Temple's bound with a proved gap for the anion of p-quinone methide in the Hubbard model

The neutral parent is C₇H₆O, with the SMILES C=C1C=CC(=O)C=C1. Its eight heavy atoms, numbered in that order, have one π orbital each, and the eight bonds are 1–2–3–4–5–6, 7–8, 2–8 and 5–7. The Hamiltonian is H = −t Σ hᵢⱼ + Σ εᵢnᵢ + U Σ nᵢ↑nᵢ↓, where hᵢⱼ = Σσ (c†ᵢσ cⱼσ + h.c.) hops along a bond. Here t = 1 and U = 0.5, so energies are in units of t. The site energy εᵢ is −1 on oxygen 6, and 0 elsewhere.

With nine π electrons and total spin 1/2, this finite lattice model has 2,352 multiplets, with energies E₀ ≤ E₁ ≤ …. We bound E₀ from both sides, using only products of the Hamiltonian with vectors.

Bounds are rounded outwards: lower ones (including Temple's ρ) down, and upper ones (the mean energies) up. Differences and percentages come from the printed numbers.

Temple's inequality says that a state with mean energy m and variance σ² gives E₀ ≥ m − σ²/(ρ − m), provided that m < ρ ≤ E₁. It follows from ⟨(H − E₀)(H − ρ)⟩ ≥ 0. A Ritz value for E₁ is an upper bound, so it can't serve as ρ. But the repulsion is positive, so no level Eⱼ falls as U grows, with the site energies held fixed, and at U = 0 all are known. The Hückel levels are −2.2512, −1.6865, −1, −0.7244, 0.1214, 1, 1.3962 and 2.1445. Listing their occupations from the lowest up, the free doublets begin:

level | occupations | energy
E₀ | 22221 | −11.2028
E₁ | 22212 | −10.3570
E₂ | 222201 | −10.3242
E₃ | 22122 | −10.0814
E₄ | 2222001 | −9.9280
E₅–E₆ | 222111 | −9.4784
E₇ | 21222 | −9.3949
E₈–E₉ | 221211 | −9.2028

The free E₁ gives ρ = −10.357, but at U = 0.5 the best trial state has m = −9.947228, which is above it. So start from E₈ ≥ −9.203 and raise U in steps, with the start and the steps planned from the numerical low spectrum up to the final U. Eⱼ ≥ x means that at most j levels lie below x, so finding i of them in a window under x leaves at most j − i below the window, there and at all larger U. Residuals verify each value to 10⁻⁴ (0.01 s in all, without the planning).

U | known | eigenvalues found below that | conclusion
0.05 | E₈ ≥ −9.203 | −9.2643, −9.3491, −9.3556 | E₅ ≥ −9.356
0.2 | E₅ ≥ −9.356 | −9.4084, −9.5383 | E₃ ≥ −9.539
0.3 | E₃ ≥ −9.539 | −9.5441, −9.6044 | E₁ ≥ −9.605

So ρ = −9.605 is valid at U = 0.5, whereas such a chain from E₄ or E₅ is estimated to end near −10.10 or −9.85. The trial states are Lanczos vectors grown from the free ground doublet, which has Σ⟨nᵢ↑nᵢ↓⟩ = 0.2476 + 0.2617 + 2×0.2545 + 2×0.2823 + 0.2144 + 0.7791 = 2.5764, and so m ≈ −11.2028 + 0.5×2.5764. The tridiagonal matrix begins with −9.91, −4.57, −4.55, −2.40, −1.02 on its diagonal and 0.39, 1.77, 2.45, 3.97 beside it. Lehmann's bound is Temple's for the vector of the same Krylov space that makes it highest. Widths are shares of the 0.0332 that m gains in all.

Lanczos steps | m ≥ E₀ | σ² | ρ − m | Temple | width | Lehmann | width
0 | −9.914 | 0.151 | 0.309 | −10.41 | 1494% | −10.41 | 1494%
1 | −9.9428 | 0.0163 | 0.3378 | −9.992 | 148% | −9.987 | 133%
2 | −9.9462 | 0.00420 | 0.3412 | −9.959 | 39% | −9.9556 | 28%
3 | −9.94686 | 0.00167 | 0.34186 | −9.9518 | 15% | −9.9500 | 9.5%
4 | −9.94712 | 0.000520 | 0.34212 | −9.9487 | 4.8% | −9.94813 | 3.0%
6 | −9.947217 | 0.000051 | 0.342217 | −9.94737 | 0.46% | −9.947318 | 0.30%
8 | −9.947228 | 0.0000093 | 0.342228 | −9.947256 | 0.084% | −9.947244 | 0.048%

Taking E₀ ≈ −9.947228, after one step the upper bound is off by 0.0044 and Temple's by 0.045. The inequality allows the admixed states to sit at ρ, 0.342 above E₀, while their typical excitation energy σ²/(m − E₀) is 0.0163/0.0044 ≈ 3.7. The numerical E₁ ≈ −9.118 in place of ρ would narrow Temple's last bracket by a factor of 2.42. Temple's last bound is −9.947256, and Lehmann's best gives −9.947244 ≤ E₀ ≤ −9.947228. This doublet is nondegenerate, with the next at least 0.342228 higher.